Model of an ion on its second red and first blue sidebands: bounds on ⟨σz⟩

A doublet (σz = ±1, σ₊ = σ₋† = |↑⟩⟨↓|) couples to an untruncated oscillator a. In units of a's quantum,
H = a†a + 0.25σz + 0.4(a²σ₊ + a†²σ₋) + 1.5(a†σ₊ + aσ₋).
Enclose ⟨σz⟩ in the lowest of the states that H connects to |0,↓⟩ (no quanta).

Bounds are rounded outwards (lower ones down, upper ones up), and pivots are rounded down. Widths come from the printed numbers.

a²σ₊ annihilates |0,↓⟩, and a†σ₊ and a†²σ₋ alternately generate |0,↓⟩, |1,↑⟩, |3,↓⟩, |4,↑⟩, |6,↓⟩, …. In this chain d(n) = ⟨n|H|n⟩ and β(n) = ⟨n−1|H|n⟩², counting sites from 0.
|3j,↓⟩: d(2j) = 3j − 0.25, β(2j) = 0.16(3j)(3j−1).
|3j+1,↑⟩: d(2j+1) = (3j+1) + 0.25 = 3j + 1.25, β(2j+1) = 2.25(3j+1).
Thus d = −0.25, 1.25, 2.75, 4.25, 5.75, 7.25, 8.75, 10.25, … and β = 0, 2.25, 0.96, 9, 4.8, 15.75, 11.52, 22.5, ….

The lowest state is a trial state for H + εσz, whose lowest level therefore obeys E(ε) ≤ E(0) + ε⟨σz⟩. So E(0) is needed from above, and E(±ε) from below. The state ψ = (200, −142, 66, −44, 20, −11, 5, −2, 1) has Σψ² = 67007 and Σdψ² = −10000 + 25205 + 11979 + 8228 + 2300 + 877.25 + 218.75 + 41 + 11.75 = 38860.75, and the links subtract 2(28400√2.25 + 9372√0.96 + 2904√9 + 880√4.8 + 220√15.75 + 55√11.52 + 10√22.5 + 2√21.12) ≥ 127078, so ⟨H⟩ ≤ (38860.75 − 127078)/67007 ≤ −1.3165. Its own value of σz, (−40000 + 20164 − 4356 + 1936 − 400 + 121 − 25 + 4 − 1)/67007 ≈ −0.337, is no bound.

For ε = 0.05, d(2j) = 3j − 0.3 and d(2j+1) = 3j + 1.3. For any weight q > 0, a link can lower the energy by at most qψ(n)² + (β/q)ψ(n−1)², by a completed square. So H ≥ diag R, with R(n) = d(n) − q(n) − β(n+1)/q(n+1) and q(0) = 0. The weights q(2j) = 0.5(3j) and q(2j+1) = 0.625(3j+1) give
R(2j) = 3j − 0.3 − 0.5(3j) − 3.6 = 1.5j − 3.9,
R(2j+1) = 3j + 1.3 − 0.625(3j+1) − 0.32(3j+2) = 0.165j + 0.035.
Beyond site 8, R(n) ≥ R(9) = 0.695 ≥ x = −1.3343, so there the pivots of H − x, eliminated inwards by p(n) = d(n) − x − β(n+1)/p(n+1), are at least q(n). From q(9) = 8.125, rounding down:
p(8): 13.0343 − 29.25/8.125 → 9.4343
p(7): 11.6343 − 21.12/9.4343 → 9.3956
p(6): 10.0343 − 22.5/9.3956 → 7.6395
p(5): 8.6343 − 11.52/7.6395 → 7.1263
p(4): 7.0343 − 15.75/7.1263 → 4.8241
p(3): 5.6343 − 4.8/4.8241 → 4.6392
p(2): 4.0343 − 9/4.6392 → 2.0943
p(1): 2.6343 − 0.96/2.0943 → 2.1759
p(0): 1.0343 − 2.25/2.1759 → 0.0002
All are positive, so E(0.05) ≥ −1.3343.

For ε = −0.05, d(2j) = 3j − 0.2 and d(2j+1) = 3j + 1.2. The same q gives R(2j) = 1.5j − 3.8 and R(2j+1) = 0.165j − 0.065. Beyond site 8, R(n) ≥ R(9) = 0.595 ≥ x = −1.3006, and from q(9) = 8.125:
p(8): 13.1006 − 29.25/8.125 → 9.5006
p(7): 11.5006 − 21.12/9.5006 → 9.2775
p(6): 10.1006 − 22.5/9.2775 → 7.6753
p(5): 8.5006 − 11.52/7.6753 → 6.9996
p(4): 7.1006 − 15.75/6.9996 → 4.8504
p(3): 5.5006 − 4.8/4.8504 → 4.5109
p(2): 4.1006 − 9/4.5109 → 2.1054
p(1): 2.5006 − 0.96/2.1054 → 2.0446
p(0): 1.1006 − 2.25/2.0446 → 0.0001
So E(−0.05) ≥ −1.3006.

Hence ⟨σz⟩ ≥ (−1.3343 + 1.3165)/0.05 = −0.356 and ⟨σz⟩ ≤ (−1.3165 + 1.3006)/0.05 = −0.318. With more digits in the energies:
last site kept | ε | lower | upper | width/range of σz
4 | ±0.1 | −0.57 | −0.09 | 0.24
4 | ±0.01 | −2.43 | 1.77 | 2.1
4 | ±0.001 | −21.3 | 20.6 | 21
8 | ±0.1 | −0.363 | −0.309 | 0.027
8 | ±0.01 | −0.345 | −0.328 | 0.0085
8 | ±0.001 | −0.39 | −0.28 | 0.055
15 | ±0.1 | −0.362 | −0.310 | 0.026
15 | ±0.01 | −0.3391 | −0.3339 | 0.0026
15 | ±0.001 | −0.33677 | −0.33625 | 2.6e-4

The curvature −E″(0) ≈ 0.51 adds about 0.51|ε| to the width at small ε, while errors in the energies are divided by |ε|. From the row with last site 15 and ε = ±0.001, −0.33677 ≤ ⟨σz⟩ ≤ −0.33625.